Weighted clusters for the transverse-field Ising antiferromagnet on a six-coordinated hexagonal net, J = (1, 1, 0.5), h = 1

Spins 1/2 with Pauli matrices X, Y, Z sit on an infinite six-coordinated hexagonal net. Its 3D cell has six sites (A1 to A6), and A5(1,1,0) is A5 shifted by (1,1,0) cells. Each cell's 18 bonds form three symmetry classes:
class 1, J₁ = 1: A1–A5, A1–A6, A2–A3, A2–A4, A3–A4, A5–A6 (making triangles)
class 2, J₂ = 1: A1–A5(1,1,0), A1–A6(0,1,0), A2–A3(1,1,0), A2–A4(1,0,0), A3–A4(0,−1,0), A5–A6(−1,0,0) (making triangles)
class 3, J₃ = 0.5: A1–A2, A1–A2(0,0,−1), A3–A6, A3–A6(0,0,1), A4–A5, A4–A5(0,0,1) (making chains)
H = Σ J ZᵢZⱼ − h Σ Xᵢ counts each bond once, with h = 1. Bound the ground-state energy per site, e.

Bounds are rounded outwards (lower ones down, upper ones up). Unless stated otherwise, gaps and percentages come from the printed numbers.

Let z₁, z₂, z₃ be the means of ⟨ZZ⟩ over each class and x that of ⟨X⟩ over the sites. Then e = z₁ + z₂ + 0.5 z₃ − x. A site's X term anticommutes with its half of its bonds, of norm 2.5. Their squares add, so e ≥ −√(1² + 2.5²) ≥ −2.6926.

Any state bounds e from above. These repeat a unit along the given cell vectors, perhaps with commuting or disjoint gates on top, so that interval arithmetic can evaluate them on the infinite lattice.
optimized unit | repeated by | e ≤
six unentangled spins | (1,0,0) (0,1,0) (0,0,1) | −1.4615
six spins with 18 commuting gates exp(−iθSᶻSᶻ), one a bond, in local axes | (1,0,0) (0,1,0) (0,0,1) | −1.4895
two 12-site clusters | (2,2,0) (1,0,1) (1,0,−1) | −1.4772
two 12-site clusters joined by four 4-site and two 3-site gates | (2,2,0) (1,0,1) (1,0,−1) | −1.4850

For Anderson's cluster bound, spread one cell's total couplings, 6 for z₁, 6 for z₂, 3 for z₃ and −6 for x, over the matching terms in a cluster, to make an operator W. Averaged over its symmetry copies, ⟨W⟩ = 6e in the ground state, so e ≥ λ/6 for its lowest eigenvalue λ. The weights can be tuned, and other terms added with weights that cancel over equivalent places, since neither changes that average. These are five of 37 clusters tried with tuned weights, each the best trade-off of bound and simplicity in its size range, except IV, picked as a weaker contrast:
I, A1 with its six neighbours: A1, A5, A6, A6(0,1,0), A5(1,1,0), A2, A2(0,0,−1)
II, A1 with its six neighbours and two further sites: A1, A5, A6, A6(0,1,0), A5(1,1,0), A2, A2(0,0,−1), A4, A4(0,0,−1)
III, A1 with its six neighbours and four further sites: A1, A5, A6, A6(0,1,0), A5(1,1,0), A2, A2(0,0,−1), A4, A4(0,0,−1), A3(0,1,0), A3(0,1,−1)
IV, a class-2 triangle with eight of its twelve neighbours: A1, A6(0,1,0), A5(1,1,0), A6(1,1,0), A1(1,1,0), A5, A6, A1(0,1,0), A5(0,1,0), A3(0,1,0), A3(0,1,−1)
V, A1 with its six neighbours and six further sites: A1, A5, A6, A6(0,1,0), A5(1,1,0), A2, A2(0,0,−1), A4, A4(0,0,−1), A3, A3(0,0,−1), A3(0,1,0), A3(0,1,−1)

The table has certified lower bounds on e, with the number of free weights in brackets. The gap is from a row's best bound to the best trial state's energy, relative to that energy's magnitude, 1.4895.
cluster | sites | bonds by class | equal weights | tuned weights | added pair terms | added three-site terms | gap | seconds
I | 7 | 3+3+2 | −1.7022 | −1.5851 (9) | −1.5593 (17) | −1.5588 (25) | 4.7% | 0.6
II | 9 | 5+3+4 | −1.8180 | −1.5738 (12) | −1.5470 (36) | −1.5433 (101) | 3.6% | 15
III | 11 | 5+5+6 | −1.9343 | −1.5607 (15) | −1.5395 (58) | not run | 3.4% | 17
IV | 11 | 9+3+2 | −1.7513 | −1.5745 (19) | −1.5425 (90) | not run | 3.6% | 18
V | 13 | 9+5+8 | −1.7402 | −1.5522 (19) | not run | not run | 4.2% | 19
On III, tuned weights close 84% of the gap from −1.9343 and added pair terms 4.8%.

Number the sites of II from 1 to 9. Each row's terms share its weight evenly.
for | terms | equal weight | mean in a ground state of that W | tuned weight
z₁ | 1–2 | 1.2 | −0.903 | 2.19
z₁ | 1–3 | 1.2 | −0.054 | 1.96
z₁ | 2–3 | 1.2 | −0.010 | 1.8
z₁ | 6–8, 7–9 | 2.4 | −0.874 | 0.05
z₂ | 1–4 | 2 | −0.437 | 2.13
z₂ | 1–5 | 2 | −0.437 | 2.13
z₂ | 4–5 | 2 | −0.093 | 1.74
z₃ | 1–6, 1–7 | 1.5 | −0.893 | 2.26
z₃ | 2–8, 2–9 | 1.5 | −0.871 | 0.74
x | 1 | −2/3 | 0.228 | −3.34
x | 2 | −2/3 | 0.324 | −1.1
x | 3 | −2/3 | 0.987 | −0.15
x | 4 | −2/3 | 0.783 | −0.18
x | 5 | −2/3 | 0.783 | −0.18
x | 6, 7 | −4/3 | 0.372 | −0.82
x | 8, 9 | −4/3 | 0.376 | −0.23
Equal weights let z₁ be −0.903 on 1–2 but −0.010 on the equivalent 2–3. Tuning gives these two terms the weights 2.2 and 1.8, and both means become −0.304 in a mixture of the tuned W's lowest states. With these rounded weights, interval Cholesky factorization proves W ≥ −9.4431, so e ≥ −1.5739. The table's −1.5738 comes from a separate certificate, with the weights tuned to seven decimals.

That optimum still tells apart operators that the lattice makes equivalent. Added terms equalize the sets (a), (b) and (c) in turn, each the best of up to four tried, using six of the 24 further free weights.
set | added terms | mean just before its turn | weight
(a) | Y₁Y₄ | 0.163 | −0.14
(a) | Y₁Y₅ | 0.163 | −0.14
(a) | Y₄Y₅ | 0.605 | 0.28
(b) | Y₁Y₈, Y₁Y₉ | −0.009 | 0.36
(b) | Y₃Y₆, Y₃Y₇ | −0.161 | −0.36
(c) | Y₁Y₂ | 0.123 | −0.14
(c) | Y₁Y₃ | 0.161 | 0.07
(c) | Y₂Y₃ | 0.281 | 0.22
(c) | Y₆Y₈, Y₇Y₉ | 0.035 | −0.15
The 16 earlier weights are now 2.05, 2.08, 1.83, 0.04, 2.05, 2.05, 1.9, 2.58, 0.42, −3.16, −0.69, −0.34, −0.41, −0.41, −0.87, −0.12. With this rounding, W ≥ −9.3149, so e ≥ −1.5525, a gain of 0.0214. With unrounded weights, the three steps bring 57.3%, 23.5% and 19.2% of the gain. The table's −1.5470 comes from a separate certificate, with all 36 free weights tuned to seven decimals.

The best lower bound is the table's entry for III with added pair terms, whose certificate isn't printed. So −1.5395 ≤ e ≤ −1.4895, which is 0.0280 to 0.0780 below the unentangled state's −1.4615.
uncertified mean | optimum of cluster III | best trial state | difference × coefficient in e
z₁ | −0.3054 | −0.3017 | 0.0037
z₂ | −0.3058 | −0.3017 | 0.0041
z₃ | −0.6133 | −0.6413 | −0.0140
x | 0.6216 | 0.5655 | 0.0561
The last column adds up to 0.0499, which differs from cluster III's gap of 0.0500 owing to rounding.

Retuning cluster III, without added terms, at other values of h gives these bounds, beside its uncertified means:
h | e ≥ | z₁ | z₂ | z₃ | x
0.25 | −1.1950 | −0.33 | −0.33 | −0.94 | 0.23
0.5 | −1.2816 | −0.33 | −0.33 | −0.81 | 0.44
0.75 | −1.4084 | −0.32 | −0.32 | −0.69 | 0.56
1.25 | −1.7324 | −0.29 | −0.29 | −0.50 | 0.72
1.5 | −1.9195 | −0.27 | −0.27 | −0.42 | 0.77
2 | −2.3275 | −0.24 | −0.24 | −0.31 | 0.85
Used as a trial state at another h, the original ground state has energy e + (−x)(h − 1), which can't be below that row's bound. Since e ≤ −1.4895, h = 2 gives x ≤ (−2.3275 + 1.4895)/(−1) ≤ 0.838 and h = 0.5 gives x ≥ (−1.2816 + 1.4895)/0.5 ≥ 0.415.